Covering a molecule with small reduced density matrices: 6 electrons in 7 orbitals of the cation C[CH+]SC with its S–C4 bond stretched to 2.90 Å

The cation C₃H₇S⁺ (SMILES C[CH+]SC, with its heavy atoms numbered from the left), with its S–C4 bond stretched from 1.81 to 2.90 Å. Its heavy atoms lie in the xy plane. Bond lengths in Å: C2–S 1.64. We keep 6 electrons in 7 localized RHF/cc-pVDZ orbitals, and freeze the other 34. Filled in the mean field: 1 = s(S), 2 = πz(C2–S), 3 = σ(S–C4). Empty: 4 = σ*(S–C4), 5 = πz*(C2–S), 6 = outer dxz(S), 7 = outer d(S). Outer orbitals lie beyond the valence shells.

H = Σ h_pq E_pq + ½ Σ (pq|rs)(E_pq E_rs − δ_qr E_ps), where E_pq = a_p†a_q + b_p†b_q, and a and b annihilate up and down electrons. Our bounds are for this finite model, defined by these rounded integrals, with h_pq = h_qp, (pq|rs) = (qp|rs) = (rs|pq) and all others zero. Repulsion integrals under 15 were replaced by their mean field. All energies are in millihartree.
h11 = −2959, h22 = −2427, h33 = −2414, h44 = −1633, h55 = −1873, h66 = −1866, h77 = −1858, h13 = −126, h14 = −42, h17 = −11, h25 = 301, h26 = −19, h34 = −394, h37 = 66, h47 = −34, h56 = 60
(11|11) = 577, (11|22) = 400, (11|33) = 394, (11|44) = 248, (11|55) = 313, (11|66) = 488, (11|77) = 485, (22|22) = 417, (22|33) = 341, (22|44) = 223, (22|55) = 380, (22|66) = 423, (22|77) = 423, (33|33) = 420, (33|44) = 328, (33|55) = 281, (33|66) = 417, (33|77) = 412, (44|44) = 507, (44|55) = 194, (44|66) = 260, (44|77) = 259, (55|55) = 485, (55|66) = 332, (55|77) = 332, (66|66) = 523, (66|77) = 488, (77|77) = 515
(12|12) = 56, (13|13) = 58, (14|14) = 20, (15|15) = 31, (16|16) = 49, (17|17) = 48, (23|23) = 17, (25|25) = 98, (26|26) = 60, (27|27) = 63, (34|34) = 94, (36|36) = 62, (37|37) = 58, (46|46) = 18, (47|47) = 18, (56|56) = 23, (57|57) = 24, (67|67) = 16
(11|13) = −16, (11|25) = −100, (11|26) = −25, (11|34) = 107, (11|47) = 20, (22|17) = 25, (22|25) = −27, (22|34) = 80, (33|13) = 40, (33|14) = 21, (33|17) = −17, (33|25) = −58, (33|26) = 34, (33|34) = 53, (33|37) = −50, (33|47) = −18, (33|56) = −23, (44|13) = 25, (44|14) = 18, (44|25) = −29, (44|26) = 22, (44|34) = −96, (44|37) = −23, (44|47) = −29, (55|25) = 79, (55|34) = 59, (66|25) = −87, (66|34) = 107, (77|25) = −86, (77|34) = 104
(12|15) = −41, (12|16) = −18, (12|27) = 49, (12|36) = 47, (12|46) = 26, (12|57) = −31, (13|14) = 33, (13|17) = 16, (13|26) = 47, (13|37) = −45, (13|47) = −24, (13|56) = −30, (14|26) = 27, (14|37) = −25, (14|56) = −17, (15|27) = −36, (15|36) = −34, (15|46) = −19, (15|57) = 22, (16|23) = 21, (17|25) = −15, (23|36) = 17, (25|34) = −21, (26|37) = −31, (26|47) = −17, (26|56) = −35, (27|36) = 35, (27|46) = 19, (27|57) = −36, (36|46) = 32, (36|57) = −20, (37|47) = 30, (37|56) = 19

We want to raise a lower bound on the energy E of the lowest singlet by treating small clusters of orbitals exactly. Which clusters should they be, and how much does it matter that they agree where they overlap? The variational 2-RDM (two-electron reduced density matrix) lower bound, or bootstrap, is a semidefinite program. Its unknowns are the one- and two-body moments (expectation values), and it minimizes ⟨H⟩ under conditions that the true state meets. The moments that it finds, the minimizer, need not be those of any state. They can be taken real, and averaged over spin rotations and the changes of orbitals' signs that leave H unchanged. We start with the sum rules ⟨N⟩ = 6, ⟨E_pq N⟩ = 6⟨E_pq⟩ and ⟨S²⟩ = 0, and with ⟨O†O⟩ ≥ 0 for every O that removes two electrons (the P condition), adds two (Q) or moves one (G). At each step we try several further conditions, and keep the cheapest that gains at least two thirds as much as the best.

For orbital 1, say, n1 = E11, m1 = 2 − n1, S1 is its spin, and z1, s1 and d1 project on zero, single and double occupation. A configuration lists the number of electrons in each orbital. The upper bound comes from a truncated configuration-interaction (CI) trial state, here multireference CISD (up to two electrons moved from 2220000, 2202000 or 2020200), at −9965.008. Its main configurations, with their weights rounded down, are 2220000 92.6%, 2202000 2.4%, 2020200 2.0%, 2211000 0.89%, 2111100 0.28%, 2110011 0.23%. We build several such states with the help of full CI, which is affordable here, and pick one with a small error. Full CI also guides the search, by showing how much is left to gain. Numbers are computed in floating point unless they are called proved. Proved bounds are rounded outwards. Unproved energies and gains can be off by 1 in their last digit, as we round them so that they add up. Working uses the printed numbers, an expectation value given without working uses the unrounded moments, and a 0 may be a small number rounded.

Step 1. P, Q and G give −9975.803, which leaves a gap of 10.795. We show a few of the moments, rounded, in units of 10⁻⁴. We mostly pick ones that differ a lot from the trial state's, or that a test below depends on.
moment | meaning | trial state | minimizer
d6 | outer dxz(S) doubly occupied | 18 | 46
d7 | outer d(S) doubly occupied | 18 | 48
m3 | holes in σ(S–C4) | 708 | 854
n4 | electrons in σ*(S–C4) | 673 | 814
S1·S7 | spin correlation of s(S) and outer d(S) | 9 | 17
S2·S6 | spin correlation of πz(C2–S) and outer dxz(S) | −24 | −40
E51E63 | electrons from s(S) to πz*(C2–S) and from σ(S–C4) to outer dxz(S) | 794 | 1255
Against the trial state, the minimizer changes the terms of H that move no electrons by +16.63. Among the others, it saves most on moving two electrons from s(S) and σ(S–C4) to πz*(C2–S) and outer dxz(S) (−3.13), then a pair from s(S) to outer dxz(S) (−2.64), then two electrons from s(S) and πz(C2–S) to σ*(S–C4) and outer dxz(S) (−2.46).
With K = n4 + n5 + n6 + n7 electrons excited, ⟨K(K − 1)⟩/⟨K⟩ would be 1 for double excitations alone. It is 0.96 in the trial state and 1.45 in the minimizer, whose excitations come in larger bunches.

Erdahl's T1 condition is ⟨O†O + OO†⟩ ≥ 0 for any sum O of products of three annihilators. The three-body terms cancel. T2 is like T1, but for products of a creator followed by two annihilators. The negative eigenvalues of the whole T1 matrix, over spin orbitals, add up to −1673 in those units, with most weight on products of the orbitals 167 (8%), 245 (6%), 235 (6%) and 345 (6%). Those of T2 add up to −8870, led by 2†16 (2%), 4†16 (2%), 4†36 (2%) and 3†25 (2%).

To find the numbered tests, we scan thousands of simple inequalities at the minimizer, and pick a few that it breaks, favouring short ones with a large estimated gain.

(1) The spin of s(S) can couple to outer d(S) only while that holds one electron, and S1·S7 is −¾ in a singlet and ¼ in a triplet. So S1·S7 ≤ ¼ s7.
⟨¼ s7 − S1·S7⟩ = ¼(43) − 17 = −6.25, which is impossible. The trial state gives 7.9.

(2) The spin of outer dxz(S) can't pair fully with πz(C2–S) and σ(S–C4) at once. They have spin j ≤ 1, and its product with a spin ½ is at least −(j + 1)/2. So S6·(S2 + S3) ≥ −s6.
⟨s6 + S2·S6 + S3·S6⟩ = 48 + (−40) + (−42) = −34, which is impossible. The trial state gives 9.9.

We can ask that a few orbitals have a positive reduced density matrix, with only the electron numbers and spins that the other orbitals can complete. Its higher moments are new unknowns, shared with any other condition on those orbitals.
A condition's cost is its number of Lagrange multipliers: one for an equation or inequality, and r(r + 1)/2 for each spin block with r rows, which makes 3724 for P, Q and G. Its least eigenvalue is that of its matrix at the current minimizer, in the moments' units, with a row for each distinct product of operators. Its gain is the rise in the bound when we add it and solve again. A density matrix has a row for each allowed state. Higher moments are chosen to make the least eigenvalue as large as possible, even where kept conditions share them.
We rank the small sets of orbitals by an estimate of their gain, and try the leading ones and a few others. Once we have kept two sets of four orbitals, we rank only sets of three, and try a set of four only if a test points to it or it was a runner-up in the last step.
condition | cost | least eigenvalue | gain
density matrix of {1,7} | 15 | −3.6 | 0.069
density matrix of {1,3,7} | 105 | −1.3 | 0.160
density matrix of {1,5,7} | 105 | −1.3 | 0.130
density matrix of {2,3,6} | 105 | −2.2 | 0.515
density matrix of {4,5,6} | 105 | −1.0 | 0.043
density matrix of {1,2,5,7} | 902 | −0.90 | 0.842
density matrix of {1,3,6,7} | 902 | −0.60 | 0.958
We keep the density matrix of {1,3,6,7}, and the gap falls to 9.837.

T2′ extends T2 by letting each of its two squares add its own single annihilators, on any of the same orbitals, to O. Braces limit O to some orbitals. Doublet or quartet limits O to that spin. An independent density matrix keeps its higher moments to itself, which matters only if it has two or more orbitals in common with another. Three-positivity is ⟨O†O⟩ ≥ 0 for every O with terms of degree one and three, with the three-body moments as new unknowns.
How much of that density matrix was needed? Each of these follows from it, and is tried in its place.
condition | cost | least eigenvalue | gain | part of its gain
T1 on {1,3,6,7} | 220 | −19 | 0.248 | 26%
quartet T2 on {1,3,6,7} | 300 | −7.0 | 0.123 | 13%
density matrices of {1,3,6}, {1,3,7}, {1,6,7} and {3,6,7} | 420 | −1.3 | 0.571 | 60%
independent density matrices of {1,3,6}, {1,3,7}, {1,6,7} and {3,6,7} | 420 | – | 0.432 | 45%
T2′ on {1,3,6,7} | 2928 | −20 | 0.519 | 54%
T1 on {1,3,6,7} plus T2′ on {1,3,6,7} | 3148 | – | 0.550 | 57%
three-positivity on {1,3,6,7} | 5732 | −13 | 0.784 | 82%

Step 2.
moment | meaning | trial state | minimizer
d6 | outer dxz(S) doubly occupied | 18 | 44
m2m3 | holes in πz(C2–S) times holes in σ(S–C4) | 78 | 300
S2·S3 | spin correlation of πz(C2–S) and σ(S–C4) | 9 | 61
S2·S6 | spin correlation of πz(C2–S) and outer dxz(S) | −24 | −51
E41E62 | electrons from s(S) to σ*(S–C4) and from πz(C2–S) to outer dxz(S) | −738 | −1259
⟨K(K − 1)⟩/⟨K⟩ is 1.53, against 0.96 in the trial state.

(3) W = 2 S3·S6 + S2·S6 vanishes unless outer dxz(S) has an unpaired electron. If only orbital 3 has one too, W ≥ −3/2, and if only 2 has, W ≥ −¾. If both have, W is ¾ in the quartet and −¾ ± ½√3 in the doublets. So, rounding down, W ≥ −(13/8) s6.
⟨(13/8) s6 + 2 S3·S6 + S2·S6⟩ = (13/8)(54) + 2(−35) + (−51) ≈ −33, which is impossible. The trial state gives 21.2.

(4) An odd number of electrons in πz(C2–S) leaves a net spin. With Y = m2 − 1 and T = S2 + 2 S6, Y + 2Tz is odd, so its square is at least 1, and averaging over rotations gives 3Y² + 4T² ≥ 3.
⟨Y²⟩ = ⟨1 − m2 + 2 z2⟩ = 10000 − 641 + 2(253) = 9865
⟨T²⟩ = ⟨¾ s2 + 3 s6 + 4 S2·S6⟩ = ¾(135) + 3(54) + 4(−51) ≈ 59
⟨3Y² + 4T² − 3⟩ = 3(9865) + 4(59) − 30000 = −169, which is impossible. The trial state gives 334.

condition | cost | least eigenvalue | gain if independent | gain
density matrix of {2,6} | 15 | −1.7 | – | 0.035
density matrix of {2,3,4} | 105 | −4.7 | – | 0.133
density matrix of {2,3,5} | 105 | −4.5 | – | 0.134
density matrix of {2,3,6} | 105 | −3.5 | 0.509 | 0.513
density matrix of {2,4,6} | 105 | −0.85 | – | 0.068
density matrix of {1,2,5,7} | 902 | −0.74 | 0.640 | 0.676
density matrix of {2,3,4,5} | 902 | −1.8 | – | 1.614
density matrix of {2,3,6,7} | 902 | −0.99 | 0.763 | 0.818
We keep the density matrix of {2,3,4,5}, and the gap falls to 8.223.

Step 3.
moment | meaning | trial state | minimizer
m3 | holes in σ(S–C4) | 708 | 831
n4 | electrons in σ*(S–C4) | 673 | 802
m1m2 | holes in s(S) times holes in πz(C2–S) | 42 | 183
E41E62 | electrons from s(S) to σ*(S–C4) and from πz(C2–S) to outer dxz(S) | −738 | −1211
E51E63 | electrons from s(S) to πz*(C2–S) and from σ(S–C4) to outer dxz(S) | 794 | 1190
⟨K(K − 1)⟩/⟨K⟩ is 1.34, against 0.96 in the trial state.

The negative eigenvalues of T1 add up to −1084, led by 234 (6%), 156 (6%), 145 (5%) and 136 (5%). Those of T2 add up to −5626, led by 2†16 (3%), 2†15 (3%), 4†36 (2%) and 1†23 (2%).

condition | cost | least eigenvalue | gain if independent | gain
density matrix of {1,2,5} | 105 | −2.0 | 0.156 | 0.162
density matrix of {2,3,6} | 105 | −0.82 | 0.279 | 0.295
density matrix of {2,6,7} | 105 | −0.29 | 0.024 | 0.026
density matrix of {4,5,6} | 105 | −0.79 | 0.023 | 0.025
density matrix of {2,3,6,7} | 902 | −0.35 | 0.507 | 0.581
We keep the density matrix of {2,3,6,7}, and the gap falls to 7.642.

In one more step we solve with 4 conditions, but the one that we would keep narrows the gap by only 2%. We stop without it.

These three additions cost 2706. Leaving out each addition in turn would lose 0.707, 1.377 and 0.581. For comparison, P, Q and G would leave 9.030 with the density matrices of all triples at a cost of 3675, or 4.968 with all of T1 at a cost of 6958, or 0.908 with all of T2′ at a cost of 74781.

For the conditions that we kept, the Lagrange multipliers write H as a constant plus terms with nonnegative expectation values (a sum-of-squares certificate, too long to print). Rounding them and the trial state, checking in exact arithmetic and rounding the result outwards proves −9972.651 ≤ E ≤ −9965.007.
Evaluating the certificate in the trial state shows where the remaining gap is, rounded so as to add up: 1.724 in P, 0.587 in Q, 3.514 in G, 0.737 in the density matrix of {1,3,6,7}, 0.600 in the density matrix of {2,3,4,5} and 0.480 in the density matrix of {2,3,6,7}. Full CI gives −9965.539, so 0.531 of the gap is the trial state's own error.